Two-electron density-matrix bounds for singlet p-benzyne (C₆H₄), (6e, 6o)

The model geometry, chosen for the singlet, is planar D2h, with these bond lengths in Å: C1–C2, C1–C6, C3–C4, C4–C5 1.34; C2–C3, C5–C6 1.45; C2–H1, C3–H2, C5–H3, C6–H4 1.08. Angles: C6–C1–C2 124°, H1–C2–C1 126°. H is the Coulomb Hamiltonian of 6 electrons in the 6 natural orbitals of a ¹Ag CASSCF/cc-pVDZ solution, with 17 inner orbitals (5 ag, 3 b₃g, 5 b₁u, 4 b₂u) kept full. This finite model is defined by its integrals in double precision, and its lower bounds say nothing about the continuum.

Orbitals (D2h labels; main atomic weights):
1 (b₃u): π(C–C); C2/C3/C5/C6 2p 66%, C1/C4 2p 34%
2 (b₂g): π(C–C); C1/C4 2p 61%, C2/C3/C5/C6 2p 38%
3 (b₁g): π(C2–C3, C5–C6); C2/C3/C5/C6 2p 99%
4 (au): π*(C2–C3, C5–C6); C2/C3/C5/C6 2p 99%
5 (b₃u): π*(C–C); C1/C4 2p 66%, C2/C3/C5/C6 2p 33%
6 (b₂g): π*(C–C); C2/C3/C5/C6 2p 62%, C1/C4 2p 38%

The determinant Φ with occupations |222000⟩ lies at −229.2886 hartree. E is H's lowest singlet eigenvalue, in millihartree (mEh) from there, and −E will be called the correlation energy. How closely does each positivity condition bound E, and what does it forbid?

Energy bounds are rounded outwards (lower ones down, upper ones up). The gaps and percentages that follow come from the printed numbers, and are rounded down where marked ≥.

⟨H⟩ is linear in the one- and two-electron density matrices (the moments), so its minimum under conditions that every state obeys is a lower bound, here certified in interval arithmetic. The minimizing moments are called the optimum. With annihilators a, occupations n = a†a and their total N, ⟨B†B⟩ ≥ 0 for any linear combination B of monomials aa (D), a†a† (Q) or a†a (G). For aaa (T1) or a†aa (T2), the three-electron terms cancel in ⟨B†B + BB†⟩ ≥ 0. The moments are spin-invariant, and obey the sum rules ⟨X(N − 6)⟩ = ⟨XS_z⟩ = 0 for X = 1 or a†a. So the 6 electrons form 6 singlet and 9 triplet pairs, as do the 6 holes. The 117 distinct moments fill blocks of these sizes.
operators | Ag | B₁g | B₂g | B₃g | Au | B₁u | B₂u | B₃u
D, Q, spin 0 | 8 | 0 | 0 | 4 | 0 | 5 | 4 | 0
D, Q, spin 1 | 2 | 0 | 0 | 4 | 0 | 5 | 4 | 0
G, spin 0 | 10 | 0 | 0 | 8 | 0 | 10 | 8 | 0
G, spin 1 | 10 | 0 | 0 | 8 | 0 | 10 | 8 | 0
T1, spin 1/2 | 0 | 17 | 18 | 0 | 17 | 0 | 0 | 18
T1, spin 3/2 | 0 | 6 | 4 | 0 | 6 | 0 | 0 | 4
T2, spin 1/2 | 0 | 52 | 56 | 0 | 52 | 0 | 0 | 56
T2, spin 3/2 | 0 | 23 | 22 | 0 | 23 | 0 | 0 | 22

H couples Φ by V = 109 mEh to a function with occupations |211110⟩ that lies Δ = 705 above it, so those two alone reach about Δ/2 − √(V² + Δ²/4) = −16. Full CI (52 ¹Ag functions) gives a state Ψ with the leading weights |222000⟩ 0.890, |211110⟩ 0.031, |220200⟩ 0.027, |202020⟩ 0.014, |121101⟩ 0.013, |112011⟩ 0.011 and occupations 1.963, 1.917, 1.892, 0.112, 0.081, 0.034. Ψ proves E ≤ −73.611 and is numerically exact, so a lower bound's gap to that is its own slack. Among cheaper upper bounds, CISD (18 functions) gives −68.6, CISDT (34 functions) gives −69.7 and CISDTQ (49 functions) gives −73.570.

In the ladder, Pauli caps each spin orbital at one electron. An eigenvalue is the least value of a condition's mean square over B with coefficients of norm 1, and the last column has those below −10⁻⁵ of the next two conditions, at each optimum.
conditions | E ≥ | gap | gap over −E | seconds | eigenvalues
D | −1247 | 1173.389 | 1594% | 0.03 | Q −1.4, G −4.3
D+Pauli | −1080 | 1006.389 | 1367% | 0.03 | Q −0.96, G −3.1
DQ | −364 | 290.389 | 394% | 0.04 | G −2.0, T1 −0.50
DG | −88.76 | 15.149 | 21% | 0.06 | Q −0.043, T1 −0.047
DQG | −85.27 | 11.659 | 16% | 0.08 | T1 −0.012, T2 −0.018
DQG+T1 | −76.30 | 2.689 | 3.7% | 0.2 | T2 −0.0018
DQG+T2 | −74.077 | 0.466 | 0.63% | 0.3 | –
DQG+T1+T2 | −74.077 | 0.466 | 0.63% | 0.5 | –

D alone lets orbital 1 [π(C–C)] hold 2.78 electrons, and Pauli closes 14% of the D gap.

The D+Pauli optimum violates Q, for example on orbitals 1, 2 [π(C–C)]. Take B₁ = a†₁↑a†₁↓ and B₂ = a†₂↑a†₂↓.
rounded mean of | Ψ | D+Pauli
B₁†B₁ = (1−n₁↑)(1−n₁↓) = 1 − n₁↑ − n₁↓ + n₁↑n₁↓ | 0.005 | 0.999
B₂†B₂ = (1−n₂↑)(1−n₂↓) = 1 − n₂↑ − n₂↓ + n₂↑n₂↓ | 0.019 | 0.997
B₁†B₂ = a₁↓a₁↑a†₂↑a†₂↓ = a†₂↑a†₂↓a₁↓a₁↑ | 0.008 | −1.954
In the last column the cross term's size exceeds the Cauchy–Schwarz limit √(0.999×0.997) = 0.998. For B = B₁ + B₂, ⟨B†B⟩ = 0.999 + 0.997 − 2×1.954 = −1.912, against 0.040 in Ψ. In all, Q closes 71% of the D+Pauli gap. Imposing this 2×2 block alone gives E ≥ −1027, or 7.4% of the gain from Q. All of Q on these 2 orbitals gives E ≥ −966, or 16% of that gain.

The DQ optimum violates G, for example on orbitals 3 [π(C2–C3, C5–C6)] and 4 [π*(C2–C3, C5–C6)]. For B = a†₃↑a₄↑, B†B = (1−n₃↑)n₄↑ = n₄↑ − n₃↑n₄↑ has the mean 0.039 in Ψ, but −0.500 in that optimum. In all, G closes 96% of the DQ gap. Imposing this inequality alone gains next to nothing. All of G on these 2 orbitals gives E ≥ −362, or 0.7% of the gain from G.

The DG optimum violates Q, for example on orbitals 2 [π(C–C)], 3 [π(C2–C3, C5–C6)] and 4 [π*(C2–C3, C5–C6)]. Take B₁ = a†₄↑a†₄↓, B₂ = a†₃↑a†₃↓ and B₃ = a†₂↑a†₂↓.
rounded mean of | Ψ | DG
B₁†B₁ = (1−n₄↑)(1−n₄↓) = 1 − n₄↑ − n₄↓ + n₄↑n₄↓ | 0.921 | 0.924
B₂†B₂ = (1−n₃↑)(1−n₃↓) = 1 − n₃↑ − n₃↓ + n₃↑n₃↓ | 0.032 | 0.029
B₃†B₃ = (1−n₂↑)(1−n₂↓) = 1 − n₂↑ − n₂↓ + n₂↑n₂↓ | 0.019 | 0.019
B₁†B₂ = a₄↓a₄↑a†₃↑a†₃↓ = a†₃↑a†₃↓a₄↓a₄↑ | −0.164 | −0.163
B₁†B₃ = a₄↓a₄↑a†₂↑a†₂↓ = a†₂↑a†₂↓a₄↓a₄↑ | −0.045 | −0.080
B₂†B₃ = a₃↓a₃↑a†₂↑a†₂↓ = a†₂↑a†₂↓a₃↓a₃↑ | 0.012 | −0.008
For B = B₁ + 4B₂ + 3B₃, the last column gives ⟨B†B⟩ = 0.924 + 16×0.029 + 9×0.019 − 8×0.163 − 6×0.080 − 24×0.008 = −0.417, against 0.310 in Ψ. In all, Q closes 23% of the DG gap. Imposing this 3×3 block alone gives E ≥ −88.58, or 5.2% of the gain from Q. All of Q on these 3 orbitals gives E ≥ −88.58, or 5.2% of that gain.

The DQG optimum violates T1, for example on orbitals 2 [π(C–C)], 3 [π(C2–C3, C5–C6)], 4 [π*(C2–C3, C5–C6)] and 5, 6 [π*(C–C)]. Take B₁ = a₆↑a₅↑a₄↑ and B₂ = a₆↑a₃↑a₂↑ (braces are anticommutators).
rounded mean of | Ψ | DQG
{B₁†, B₁} = n₄↑n₅↑n₆↑ + (1−n₄↑)(1−n₅↑)(1−n₆↑) = 1 − n₄↑ − n₅↑ − n₆↑ + n₄↑n₅↑ + n₄↑n₆↑ + n₅↑n₆↑ | 0.896 | 0.905
{B₂†, B₂} = n₂↑n₃↑n₆↑ + (1−n₂↑)(1−n₃↑)(1−n₆↑) | 0.012 | 0.002
{B₁†, B₂} = [n₆↑ + (1−n₆↑)]a†₄↑a†₅↑a₃↑a₂↑ = a†₄↑a†₅↑a₃↑a₂↑ | 0.076 | 0.089
In the last column the cross term's size exceeds the Cauchy–Schwarz limit √(0.905×0.002) = 0.043. For B = B₁ − 7B₂, ⟨B†B + BB†⟩ = 0.905 + 49×0.002 − 14×0.089 = −0.243, against 0.420 in Ψ. In all, T1 closes 77% of the DQG gap. Imposing this 2×2 block alone gives E ≥ −84.95, or 3.6% of the gain from T1. All of T1 on these 5 orbitals gives E ≥ −83.31, or 22% of that gain.

The DQG optimum violates T2, for example on orbitals 3 [π(C2–C3, C5–C6)] and 5, 6 [π*(C–C)]. For B = a†₅↓a₆↑a₃↑, {B†, B} = n₃↑(1−n₅↓)n₆↑ + (1−n₃↑)n₅↓(1−n₆↑) = n₅↓ − n₃↑n₅↓ + n₃↑n₆↑ − n₅↓n₆↑ has the mean 0.007 in Ψ, but −0.005 in that optimum. In all, T2 closes 96% of the DQG gap. Imposing this inequality alone gives E ≥ −85.14, or 1.2% of the gain from T2. All of T2 on these 3 orbitals gives E ≥ −84.73, or 4.8% of that gain.

T2 closes 83% of the DQG+T1 gap. Its eigenvalue −0.0018 at that optimum belongs to B = 0.41 a†₆↓a₅↓a₅↑ − 0.38 a†₂↓a₅↑a₁↓ + 0.30 a†₂↓a₅↓a₁↑ + 0.30 a†₆↓a₄↓a₄↑ + 0.26 a†₃↓a₄↑a₁↓ + …

The optima's moments, here and above, are uncertified. In this selection, n with no arrow counts both spins, and S is an orbital's spin.
rounded mean of | Ψ | DQG+T1+T2 | DQG+T1 | DQG | DQ
n₁ | 1.963 | 1.963 | 1.962 | 1.953 | 1.000
n₂ | 1.917 | 1.916 | 1.909 | 1.907 | 1.000
n₃ | 1.892 | 1.890 | 1.884 | 1.883 | 1.000
n₄ | 0.112 | 0.114 | 0.120 | 0.122 | 1.000
n₅ | 0.081 | 0.083 | 0.090 | 0.090 | 1.000
n₆ | 0.034 | 0.035 | 0.035 | 0.045 | 1.000
a†₄↑a†₄↓a₃↓a₃↑ | −0.164 | −0.164 | −0.167 | −0.160 | −0.316
a†₅↑a†₅↓a₂↓a₂↑ | −0.120 | −0.120 | −0.125 | −0.115 | −0.191
a†₄↑a†₄↓a₂↓a₂↑ | −0.045 | −0.046 | −0.048 | −0.051 | 0.225
S₃·S₅ | −0.022 | −0.023 | −0.024 | −0.028 | 0.000
S₄·S₆ | −0.009 | −0.009 | −0.010 | −0.008 | 0.000

So −74.077 ≤ E ≤ −73.611. CISD provably holds at least 68.6/85.27 ≥ 80.4% of the correlation energy by DQG, and 68.6/74.077 ≥ 92.6% by DQG+T1+T2.